Bounds on ground-state correlations in the Hubbard model on the three-leg ladder at n = 2/3

Spin-½ electrons move on an infinite one-dimensional lattice with sites A, B and C in each cell. Each cell's bonds, with the far end's cell offset in brackets, are of three types:
  α (legs): A–A(1), C–C(1)
  β (legs): B–B(1)
  γ (rungs): A–B, B–C
Coordination numbers are 3 for A and C, and 4 for B.

  H = −Σ_bonds t T_ij + Σ_sites U d_i,

with T_ij = Σ_σ (c†_iσ c_jσ + h.c.), n_i = n_i↑ + n_i↓ and d_i = n_i↑ n_i↓. Here t = 1 and U = 6. There are n = 2/3 electrons per site, or 2 per cell, and e is the ground-state energy per site. What can be proved about ⟨d(A0)⟩ and ⟨n(B0)⟩ and about other local means, in any ground state averaged over the translations and point symmetries of H? Sites are named by position, so B1 is site B of cell 1.

Bounds and proved ranges are rounded outwards (lower ends down, upper ends up). Percentages and ratios come from the printed numbers.

Averaging also over spin rotations changes none of the means bounded here. The state's expectation values (moments) have the given density, and obey four more kinds of constraint. Minimizing and maximizing a mean over all symmetric moments that do so is a semidefinite program, whose dual certifies the range.

Positivity: ⟨O†O⟩ ≥ 0 for every O on one bond, and for all linear combinations of the following. Operators are taken from windows: those of radius 0 to 3, counted in bonds, around the sites A0 A1 hold 2, 6, 12 and 18 sites. The largest supplies c_i; b_i. That of radius 1 supplies S_i; {n_i, n_i²}; c_i c_i; c†_i c_j; c_i c_j; ñ_i c_j; S_i c_j; c†_i c_j c_j; S_i S_j. Here a pair i, j is a bond; ñ_i = n_i − 1; b_iσ = (2n_i,−σ − 1)c_iσ; S is the spin. Adjoints and all spin components are included. These involve 701 moments and give e ≥ −1.101.

Energy: a ground state lies below every trial state. Uncorrelated sites, filled at random so as to minimize just the on-site terms, have energy 0. A Hartree–Fock state in a quadrupled cell (local spins up to 0.37, hardly any net spin, densities that differ by up to 0.33 on equivalent sites) gives e ≤ −0.803. Matrix-product states of bond dimension 16, 40 and 100 give e ≤ −0.912, −0.959 and −0.975. So the moments' energy is held below −0.975.

Stationarity: ⟨[H, O]⟩ = 0 for every number-conserving O. A search among O of low degree gave 30 independent equations with no new moments, raising the bound to −1.094. Of five simple examples, the three most violated without stationarity follow. We write P_ij = c†_i↑ c†_i↓ c_j↓ c_j↑ + h.c., X_ij = Σ_σ (c†_iσ c_jσ + h.c.) n_i,−σ, Y_ij = Σ_σ (c†_iσ c_jσ + h.c.)(n_i,−σ − n_j,−σ)², S_ij = ½ c†_i σ c_j + h.c. (σ being the Pauli matrices) and R_kij = c†_k↑ c†_k↓ (c_i↓ c_j↑ + c_j↓ c_i↑) + h.c.
O = Σ_σ n_i,−σ c†_iσ c_jσ − h.c., with i = A0, j = B0, gives after merging equivalent terms
  4⟨d(A0)⟩ − ⟨n(A0) n(B0)⟩ + 4⟨S(A0)·S(B0)⟩ + 2⟨P(A0,B0)⟩ + 3⟨X(A0,B0)⟩ − 3⟨X(B0,A0)⟩ + 3⟨Y(A0,B0)⟩ + ⟨X(A0,C0)⟩ + 2⟨X(A0,B1)⟩ − ⟨n(A0) T(B0,A1)⟩ + 4⟨S(A0)·S(B0,A1)⟩ + 2⟨R(A0,B0,A1)⟩ = 0.
From the best trial state's unrounded means these terms are about 0.12, −0.37, −0.41, 0.06, 0.51, −0.52, 0.94, −0.01, 0.19, −0.12, −0.60 and 0.20, with sum −0.01. Without stationarity, the moments found at the lowest and highest ⟨d(A0)⟩ make it −1.26 and 1.15.
O = Σ_σ n_i,−σ c†_iσ c_jσ − h.c., with i = A2, j = A1, gives after merging equivalent terms
  4⟨d(A1)⟩ − ⟨n(A1) n(A2)⟩ + 4⟨S(A1)·S(A2)⟩ + 2⟨P(A1,A2)⟩ + 3⟨Y(A1,A2)⟩ + ⟨X(A1,B2)⟩ + ⟨X(A0,A2)⟩ − 0.5⟨n(A2) T(A1,B2)⟩ + 2⟨S(A2)·S(A1,B2)⟩ + ⟨R(A2,A1,B2)⟩ − 0.5⟨n(A2) T(A1,A3)⟩ + 2⟨S(A2)·S(A1,A3)⟩ + ⟨R(A2,A1,A3)⟩ = 0.
From the best trial state's unrounded means these terms are about 0.12, −0.42, −0.45, 0.05, 0.94, 0.09, 0.03, −0.06, −0.30, 0.10, 0.03, −0.26 and 0.09, with sum −0.04. Without stationarity, the moments found at the lowest and highest ⟨d(A0)⟩ make it −0.88 and 1.24.
O = Σ_σ c†_iσ c_jσ − h.c., with i = B0, j = A0, gives after merging equivalent terms
  −2⟨n(A0)⟩ + 2⟨n(B0)⟩ − 6⟨X(A0,B0)⟩ + 6⟨X(B0,A0)⟩ − ⟨T(A0,C0)⟩ = 0.
From the best trial state's unrounded means these terms are about −1.372, 1.256, −1.024, 1.043 and 0.096, with sum −0.001. Without stationarity, the moments found at the lowest and highest ⟨d(A0)⟩ make it 1.15 and −1.16.

Stability: the state is a ground state of H − μN for some chemical potential μ, so ⟨O†[H − μN, O]⟩ ≥ 0. This is imposed for linear combinations of one-site operators from the window of radius 1. Since μ is unknown, they have to conserve N. For Hermitian O it is the sum rule ⟨[O, [H, O]]⟩ ≥ 0:
  O = d(A0) gives ⟨X(A0,B0)⟩ + 2⟨X(A0,A1)⟩ ≥ 0;
  O = n(A0) gives ⟨T(A0,B0)⟩ + 2⟨T(A0,A1)⟩ ≥ 0.

The table has the proved ranges as constraints are added, and then as some are weakened again.
constraints | ⟨d(A0)⟩ | ⟨n(B0)⟩ | seconds
single bonds and energy | 0.000 to 0.250 | 0.044 to 1.315 | 0.1
positivity and energy | 0.000 to 0.086 | 0.351 to 0.948 | 3
+ stationarity | 0.006 to 0.065 | 0.461 to 0.868 | 3
+ stability | 0.006 to 0.065 | 0.461 to 0.868 | 3
all four, with the mean-field ceiling −0.803 | 0.000 to 0.104 | 0.343 to 0.978 | 3
no energy ceiling | 0.000 to 0.404 | 0.000 to 1.482 | 2
no energy ceiling and no stability | 0.000 to 0.477 | 0.000 to 1.866 | 2
For ⟨d(A0)⟩, stationarity narrows the range by 31%. With no ceiling it is 6.8 times as wide, and there stability cuts 15% of the range. For ⟨n(B0)⟩, stationarity narrows the range by 32%. With no ceiling it is 3.6 times as wide, and there stability cuts 21% of the range.

With all constraints, the proved ranges are these, beside uncertified values.
mean | bonds apart | proved range | best trial state | mean field
⟨n(B0)⟩ | 0 | 0.461 to 0.868 | 0.628 | 0.613
⟨n(A0)⟩ | 0 | 0.566 to 0.770 | 0.686 | 0.693
⟨d(A0)⟩ | 0 | 0.006 to 0.065 | 0.031 | 0.046
⟨d(B0)⟩ | 0 | 0.001 to 0.097 | 0.032 | 0.062
⟨T(A0,A1)⟩ | 1 | 0.474 to 0.987 | 0.713 | 0.673
⟨T(A0,B0)⟩ | 1 | 0.263 to 0.993 | 0.762 | 0.679
⟨T(B0,B1)⟩ | 1 | 0.123 to 1.011 | 0.544 | 0.633
⟨S(B0)·S(B1)⟩ | 1 | −0.449 to 0.135 | −0.037 | −0.034
⟨S(A0)·S(B0)⟩ | 1 | −0.315 to 0.098 | −0.102 | −0.072
⟨S(A0)·S(A1)⟩ | 1 | −0.275 to 0.084 | −0.113 | −0.072
⟨n(A0) n(A1)⟩ | 1 | 0.177 to 0.587 | 0.418 | 0.406
⟨n(B0) n(B1)⟩ | 1 | 0.045 to 0.758 | 0.357 | 0.302
⟨n(A0) n(B0)⟩ | 1 | 0.224 to 0.548 | 0.368 | 0.352
⟨P(B0,B1)⟩ | 1 | −0.101 to 0.143 | 0.015 | 0.036
⟨P(A0,A1)⟩ | 1 | −0.038 to 0.092 | 0.026 | 0.039
⟨P(A0,B0)⟩ | 1 | −0.047 to 0.088 | 0.028 | 0.045

The sign of the spin correlation is left open for ⟨S(B0)·S(B1)⟩, ⟨S(A0)·S(B0)⟩ and ⟨S(A0)·S(A1)⟩. The ranges exclude none of the mean-field values. The energy itself is known to 12% of the 0.975 gained over the uncorrelated sites: −1.094 ≤ e ≤ −0.975.